Casimir bounds for Cr₆Ni₂ as an 8-site fragment of the face-centred cubic lattice

Sites 1, 2, 3, 4, 6, 7 are Cr³⁺ (s = 3/2); sites 5, 8 are Ni²⁺ (s = 1). H = Σ J Sᵢ·Sⱼ over 15 bonds (model values, cm⁻¹):
J = 20 on 2–5, 2–6, 3–5, 3–7, 4–5, 4–8, 5–6, 5–7
J = 16 on 1–4, 2–4, 3–4
J = 8 on 4–6, 4–7
J = −4 on 6–8, 7–8
Bound E₀, the lowest of its 36,864 energies, by splitting H into solvable pieces.

Bounds, including those in the coupled state's steps, are rounded outwards (lower ones down, upper ones up). Gaps, the slack and its shares come from the printed numbers.

If H is a sum of pieces, E₀ is at least the sum of their lowest eigenvalues. S(A) sums the spins on the sites A, so S(A)² = Σ s(s+1) + 2Σ Sᵢ·Sⱼ. Two such spins of sizes a and b, coupled to c (written a ⊗ b → c), have S(A)·S(B) = [c(c+1) − a(a+1) − b(b+1)]/2. Images are under (2 3)(6 7).

Minimizing each bond, E₀ ≥ −3×16×(3/2)×(3/2 + 1) − 6×20×1×(3/2 + 1) − 2×20×(3/2)×(3/2 + 1) − 2×8×(3/2)×(3/2 + 1) − 2×4×1×(3/2) = −702. That would need S₄·S(1,2,3,5,6,7,8) = −5×3.75 − 2×2.5 = −23.75, below its minimum −15.75.

A star is a site with some of its neighbours. A linear program shares the couplings among stars:
  6 S₄·S(1,2,3,6,7,8) ≥ −6×(3/2)×(17/2 + 1) = −85.5
  10 S₄·S(1,2,3,5,8) ≥ −10×(3/2)×(13/2 + 1) = −112.5
  10 S₅·S(2,3,4,6,7) ≥ −10×1×(15/2 + 1) = −85
  2 S₆·S(2,4,5) ≥ −2×(3/2)×(4 + 1) = −15; likewise S₇·S(3,4,5)
  10 S₂·S(5,6) ≥ −10×(3/2)×(5/2 + 1) = −52.5; likewise S₃·S(5,7)
  8 S₆·S(2,5) ≥ −8×(3/2)×(5/2 + 1) = −42; likewise S₇·S(3,5)
  4 S₄·S₈ ≥ −4×1×(3/2 + 1) = −10
  −4 S₆·S₈ ≥ −4×(3/2)×1 = −6; likewise S₇·S₈
Pairs in several pieces get their full J: 10 + 6 = 16 on 1–4, 2–4; 2×10 = 20 on 2–5, 4–5; 10 + 8 + 2 = 20 on 2–6, 5–6; 6 + 2 = 8 on 4–6; 10 + 6 + 4 = 20 on 4–8 (and pairs equivalent by symmetry). So E₀ ≥ −85.5 − 112.5 − 85 − 2×15 − 2×52.5 − 2×42 − 10 − 2×6 = −524. No weights do better: ⟨Sᵢ·Sⱼ⟩ = −2.75 on 1–4; −2.25 on 2–4, 3–4, 4–6, 4–7; −1.75 on 2–5, 3–5, 5–6, 5–7; −3.5 on 2–6, 3–7; −1.5 on 4–5; −2.5 on 4–8; 1.5 on 6–8, 7–8 obeys all such inequalities at this energy. But it makes S(2,4,5,6)² = 13.25 + 2×(−2×2.25 − 2×1.75 − 3.5 − 1.5) = −12.75, below its minimum 0.75.

Adding triangles and tetrahedra:
  2 S₄·S(1,2,5,8) ≥ −2×(3/2)×(5 + 1) = −18; likewise S₄·S(1,3,5,8)
  4 S(2,4,5,6)² ≥ 4×(1/2)×(3/2) = 3; likewise S(3,4,5,7)²
  6 S₄·S(1,2,8) ≥ −6×(3/2)×(4 + 1) = −45; likewise S₄·S(1,3,8)
  6 S(2,5,6)² ≥ 0; likewise S(3,5,7)²
  4 S₄·S₈ ≥ −4×1×(3/2 + 1) = −10
  −4 S₆·S₈ ≥ −4×(3/2)×1 = −6; likewise S₇·S₈
Pairs in several pieces get their full J: 2×6 + 2×2 = 16 on 1–4; 8 + 6 + 2 = 16 on 2–4; 12 + 8 = 20 on 2–5, 2–6, 5–6; 2×8 + 2×2 = 20 on 4–5; 2×6 + 4 + 2×2 = 20 on 4–8 (and pairs equivalent by symmetry). Subtract the squares' s(s+1) terms, 48×3.75 + 20×2 = 220. So E₀ ≥ −2×18 + 2×3 − 2×45 − 10 − 2×6 − 220 = −362. Bicliques such as S(4,5)·S(2,3,6,7) gain nothing.

S(A)², S(B)² and S(A)·S(B) commute, so mixed pieces are solvable too, bonded or not:
  (137/20) S₄·S(1,2,3,5,6,8) + (21/20) S(1,2,3,5,6,8)² is least at 3/2 ⊗ 4 → 5/2: (137/20)×(−15/2) + (21/20)×20 = −243/8 [2 images]
  4 S₅·S(2,3,4,6,7,8) + (23/40) S(2,3,4,6,7,8)² is least at 1 ⊗ 5/2 → 3/2: 4×(−7/2) + (23/40)×(35/4) = −287/32
  (23/20) S₄·S(1,2,5,6,8) + (1/4) S(1,2,5,6,8)² is least at 3/2 ⊗ 5/2 → 1: (23/20)×(−21/4) + (1/4)×(35/4) = −77/20 [2 images]
  −4 S₈·S(2,3,5,6,7) + (53/40) S(2,3,5,6,7)² is least at 1 ⊗ 1 → 2: −4×1 + (53/40)×2 = −27/20
  −(13/5) S(1,8)·S(2,5,6) − (1/4) S(1,8)² + (13/4) S(2,5,6)² is least at 5/2 ⊗ 1 → 7/2: −(13/5)×(5/2) − (1/4)×(35/4) + (13/4)×2 = −35/16 [2 images]
  −(21/10) S₂·S(3,5,7) + (17/8) S(3,5,7)² is least at 3/2 ⊗ 0 → 3/2: −(21/10)×0 + (17/8)×0 = 0 [2 images]
  −(19/5) S(2,6)·S(3,7) + (57/40) S(2,6)² + (57/40) S(3,7)² is least at 3 ⊗ 3 → 6: −(19/5)×9 + (57/40)×12 + (57/40)×12 = 0
  −(23/20) S(4,8)·S(6,7) + (57/40) S(4,8)² is least at 1/2 ⊗ 3 → 7/2: −(23/20)×(3/2) + (57/40)×(3/4) = −21/32
  −(21/10) S₁·S(2,8) + (3/8) S(2,8)² is least at 3/2 ⊗ 5/2 → 4: −(21/10)×(15/4) + (3/8)×(35/4) = −147/32 [2 images]
Pairs in several pieces get their full J: 2×21/10 + 1/2 − 21/10 − 13/5 = 0 on 1–2; 2×137/20 + 2×23/20 = 16 on 1–4, 2–4; 2×21/10 + 2×1/2 − 2×13/5 = 0 on 1–5; 21/10 + 1/2 − 13/5 = 0 on 1–6; 2×21/10 + 2×1/2 − 2×1/2 − 2×21/10 = 0 on 1–8; 53/20 + 2×21/10 + 23/20 − 2×21/10 − 19/5 = 0 on 2–3; 13/2 + 17/4 + 4 + 53/20 + 2×21/10 + 1/2 − 21/10 = 20 on 2–5; 13/2 + 17/4 + 57/20 + 53/20 + 21/10 + 23/20 + 1/2 = 20 on 2–6; 53/20 + 21/10 + 23/20 − 21/10 − 19/5 = 0 on 2–7; 2×21/10 + 23/20 + 3/4 + 1/2 − 13/5 − 4 = 0 on 2–8; 2×137/20 + 4 + 2×23/20 = 20 on 4–5; 137/20 + 2×23/20 − 23/20 = 8 on 4–6; 2×137/20 + 57/20 + 3×23/20 = 20 on 4–8; 13/2 + 17/4 + 4 + 53/20 + 21/10 + 1/2 = 20 on 5–6; 4 + 2×21/10 + 2×1/2 − 2×13/5 − 4 = 0 on 5–8; 53/20 + 23/20 − 19/5 = 0 on 6–7; 21/10 + 23/20 + 1/2 − 23/20 − 13/5 − 4 = −4 on 6–8 (and pairs equivalent by symmetry). Subtract the squares' s(s+1) terms, (939/20)×(15/4) + (781/40)×2 = 17209/80. So E₀ ≥ −2×243/8 − 287/32 − 2×77/20 − 27/20 − 2×35/16 − 21/32 − 2×147/32 − 17209/80 = −3081/10.

Any state's mean energy bounds E₀ from above. A collinear state with 4, 6, 7 down frustrates 2–5, 3–5, 4–6, 4–7, 6–8, 7–8 and gives −2×45 − 3×36 − 4×30 + 2×6 + 2×18 + 2×30 = −210. In a coupled state Sᵢ acts as gᵢS(A) (projection theorem), with g = 1 at first. Joining A to B adds the energy K times the product S(A)·S(B), where K = Σ J gᵢgⱼ over the bonds between them:
  Align S(1,8) to 5/2: g = 2/5 for s = 1 and 3/5 for s = 3/2.
  Align S(3,5) to 5/2: g = 2/5 for s = 1 and 3/5 for s = 3/2, inner bonds 20×1.5 = 30.
  S(3,5) with S₇, 5/2 ⊗ 3/2 → 1: product (2 − 8.75 − 3.75)/2 = −5.25, K = 20×(3/5) + 20×(2/5) = 20, energy −105; g scales by (8.75 − 5.25)/2 = 7/4 and −3/4.
  S₂ with S(3,5,7), 3/2 ⊗ 1 → 5/2: product (8.75 − 3.75 − 2)/2 = 1.5, K = 20×(7/10) = 14, energy 21; g scales by (3.75 + 1.5)/8.75 = 3/5 and 2/5.
  S(2,3,5,7) with S₆, 5/2 ⊗ 3/2 → 1: product (2 − 8.75 − 3.75)/2 = −5.25, K = 20×(3/5) + 20×(7/25) = 17.6, energy −92.4; g scales by (8.75 − 5.25)/2 = 7/4 and −3/4.
  S(1,8) with S(2,3,5,6,7), 5/2 ⊗ 1 → 7/2: product (15.75 − 8.75 − 2)/2 = 2.5, K = −4×(−3/4)×(2/5) − 4×(−21/40)×(2/5) = 2.04, energy 5.1; g scales by (8.75 + 2.5)/15.75 = 5/7 and 2/7.
  S(1,2,3,5,6,7,8) with S₄, 7/2 ⊗ 3/2 → 2: product (6 − 15.75 − 3.75)/2 = −6.75, K = 16×(3/7) + 16×(3/10) + 16×(21/100) + 20×(7/50) + 8×(−3/14) + 8×(−3/20) + 20×(2/7) = 3608/175, energy < −139.16.
So E₀ ≤ 30 − 105 + 21 − 92.4 + 5.1 − 139.16 = −280.46, with S = 2.

method | certified E₀ | relative gap to −291.38
15 bonds | ≥ −702.00 | 141%
+ 180 stars | ≥ −524.00 | 80%
+ 12 triangles and tetrahedra | ≥ −362.00 | 24%
+ 25 bicliques | ≥ −362.00 | 24%
14 pieces as above | ≥ −308.10 | 5.7%
best mixed pieces found (0.2 s) | ≥ −306.64 | 5.2%
SDP, ⟨O†O⟩ ≥ 0 for O linear in the spins (18 moments, <0.1 s) | ≥ −370.03 | 27%
SDP, O quadratic (244 moments, 0.1 s) | ≥ −295.69 | 1.5%
collinear | ≤ −210.00 | 28%
coupled | ≤ −280.46 | 3.7%
diagonalization (blocks ≤ 946, 0.9 s) | −291.39 to −291.38 | 0

Uncertified ⟨Sᵢ·Sⱼ⟩, averaged over images, in the ground state (coupled state in brackets): −2.72 (−2.89) on 1–4, −2.06 (−1.72) on 2–4, 1.04 (1.28) on 2–5, −3.14 (−3.15) on 2–6, −1.08 (−0.95) on 4–5, 1.57 (1.23) on 4–6, −1.87 (−1.93) on 4–8, −1.74 (−1.79) on 5–6, −0.72 (−0.64) on 6–8. The last split's slack, −291.38 + 308.1 = 16.72, divides among its pieces by how far their means in that state (from unrounded correlations) exceed their minima:
piece | mean | minimum | share with images
4 S₅·S(2,3,4,6,7,8) + 0.575 S(2,3,4,6,7,8)² | −5.8 | −287/32 | 19%
−2.1 S₂·S(3,5,7) + 2.125 S(3,5,7)² | 1.3 | 0 | 16%
−2.6 S(1,8)·S(2,5,6) − 0.25 S(1,8)² + 3.25 S(2,5,6)² | −0.93 | −2.1875 | 15%
6.85 S₄·S(1,2,3,5,6,8) + 1.05 S(1,2,3,5,6,8)² | −29.18 | −30.375 | 14%
−3.8 S(2,6)·S(3,7) + 1.425 S(2,6)² + 1.425 S(3,7)² | 2.2 | 0 | 13%
−1.15 S(4,8)·S(6,7) + 1.425 S(4,8)² | 0.9 | −21/32 | 9%
−2.1 S₁·S(2,8) + 0.375 S(2,8)² | −3.88 | −147/32 | 9%
1.15 S₄·S(1,2,5,6,8) + 0.25 S(1,2,5,6,8)² | −3.57 | −3.85 | 3%
−4 S₈·S(2,3,5,6,7) + 1.325 S(2,3,5,6,7)² | −1.05 | −1.35 | 2%

Diagonalization finds S = 2 for the ground state. It puts other total spins, led by 3, above −284.25, so at least 7.13 cm⁻¹ higher.